Klein–Gordon levels of a spinless particle in the Gaussian well, from both sides

In the continuum in three dimensions (ħ = c = 1, unit mass), (E − V)²ψ = (1 − ∇²)ψ with V = −0.8e^(−0.1r²). Bound the lowest positive E for ℓ = 0 and ℓ = 1. Errors are relative to the binding energy 1 − E.

Bounds are rounded outwards (lower ones down, upper ones up). Errors come from the printed numbers.

In each sector, and for any φ(r), completing a square gives 1 − ∇² ≥ M = 1 + φ′ + (2ℓ + 2)φ/r − φ². A solution needs (E − V)² ≥ M somewhere, and V ≤ 0, so E ≥ inf L with L = V + √M. From above, a trial energy E < 1 is at or above the level once ⟨(E − V)²⟩ ≥ 1 + ⟨p²⟩ in some state, so any reduced radial function u gives E ≤ ⟨V⟩ + √(1 + ⟨p²⟩ − ⟨V²⟩ + ⟨V⟩²). From a simple start, and with coefficients from convex optimization, each step adds the term that does best and can be rounded and proved in interval arithmetic, with near ties going to the shorter formula. A few of the others, picked by rank, are compared with it, using unrounded and uncertified optima. The tables give L at a few radii, the lower bound's error, and the time to round and prove it. Errors are measured from the middle of a validated node count's interval.

Take ℓ = 0.
1. With φ = 0.6, M = 1.2/r + 0.64 and L ≥ 0.559, tightest at r ≈ 1.6.
2. Adding r/(25 + r²) removes 92% of the error. That gain would be 96% as large with r e^(−0.2r) and 19% with e^(−2r). With φ = 0.04 + 8.73r/(25 + r²), M = 0.08/r + 0.9984 + 26.19/(25 + r²) − 0.6984r/(25 + r²) − 93.6729r²/(25 + r²)² and L ≥ 0.6602, tightest at r ≈ 1.3 and 5.7.
3. Adding r/√(25 + r²) removes 91% of the error. That gain would be 91% as large with e^(−0.2r) and 11% with 1/(0.5 + r). With φ = 0.001 + 12r/(25 + r²) − 0.479r/√(25 + r²), M = 0.002/r + 0.999999 − 1.437/√(25 + r²) + 0.000958r/√(25 + r²) + 36/(25 + r²) − 0.024r/(25 + r²) − 0.229441r²/(25 + r²) + 11.975r²/(25 + r²)^(3/2) − 168r²/(25 + r²)² and L ≥ 0.66787, tightest at r ≈ 1.2 and 2.9.
A node count gives 0.668605 < E < 0.668606.
step | L(0.4) | L(1) | L(1.8) | L(2.9) | L(5) | error | time
1 | 1.121 | 0.633 | 0.564 | 0.682 | 0.872 | 33% | 10 ms
2 | 0.6975 | 0.6619 | 0.6644 | 0.6765 | 0.6635 | 2.5% | 50 ms
3 | 0.66883 | 0.66791 | 0.66798 | 0.66788 | 0.6877 | 0.22% | 0.1 s
u = r e^(−0.64r) has ⟨p²⟩ = 0.4096, ⟨V⟩ ≈ −0.4786 and ⟨V²⟩ ≈ 0.2771, so the root is about 1.1669 and E ≤ 0.689 (6.2%). u = r e^(−1.16√(r² + 9)) has ⟨p²⟩ ≈ 0.428008, ⟨V⟩ ≈ −0.512603 and ⟨V²⟩ ≈ 0.295207, so the root is about 1.181339 and E ≤ 0.66874 (0.041%). The Schrödinger level, near 0.7004 with its rest mass, is too high by about 9.6%.

Take ℓ = 1.
1. With φ = 0.58, M = 2.32/r + 0.6636 and L ≥ 0.8141, tightest at r ≈ 2.0 and ∞.
2. Adding r e^(−0.2r) removes 74% of the error. That gain would be 95% as large with r/(25 + r²). With φ = 0.08 + 0.403r e^(−0.2r), M = 0.32/r + 0.9936 + 2.015e^(−0.2r) − 0.14508r e^(−0.2r) − 0.162409r²e^(−0.4r) and L ≥ 0.8831, tightest at r ≈ 1.9 and 8.1.
3. Adding r e^(−0.1r) removes 67% of the error. That gain would be 97% as large with r/(100 + r²). The constant drops out. With φ = 0.64r e^(−0.2r) − 0.115r e^(−0.1r), M = 1 − 0.575e^(−0.1r) + 0.0115r e^(−0.1r) + 3.2e^(−0.2r) − 0.128r e^(−0.2r) − 0.013225r²e^(−0.2r) + 0.1472r²e^(−0.3r) − 0.4096r²e^(−0.4r) and L ≥ 0.8997, tightest at r ≈ 2.4 and 6.2.
A node count gives 0.907811 < E < 0.907812.
step | L(0.9) | L(1.8) | L(2.8) | L(4.3) | L(7) | error | time
1 | 1.0626 | 0.8187 | 0.8563 | 0.9710 | 0.9916 | 102% | 20 ms
2 | 0.9449 | 0.8839 | 0.9041 | 0.9319 | 0.8895 | 27% | 50 ms
3 | 0.9685 | 0.9083 | 0.9013 | 0.9080 | 0.9027 | 8.8% | 0.1 s
u = r² e^(−0.73r) has ⟨p²⟩ = 0.5329, ⟨V⟩ ≈ −0.30693 and ⟨V²⟩ ≈ 0.13696, so the root is about 1.22072 and E ≤ 0.9138 (6.5%). u = r² e^(−0.923√(r² + 4)) has ⟨p²⟩ ≈ 0.566412, ⟨V⟩ ≈ −0.328503 and ⟨V²⟩ ≈ 0.144614, so the root is about 1.236815 and E ≤ 0.90832 (0.55%).

Without the node counts, the best bounds above put the step from one of these levels to the next between 0.2309 and 0.2405.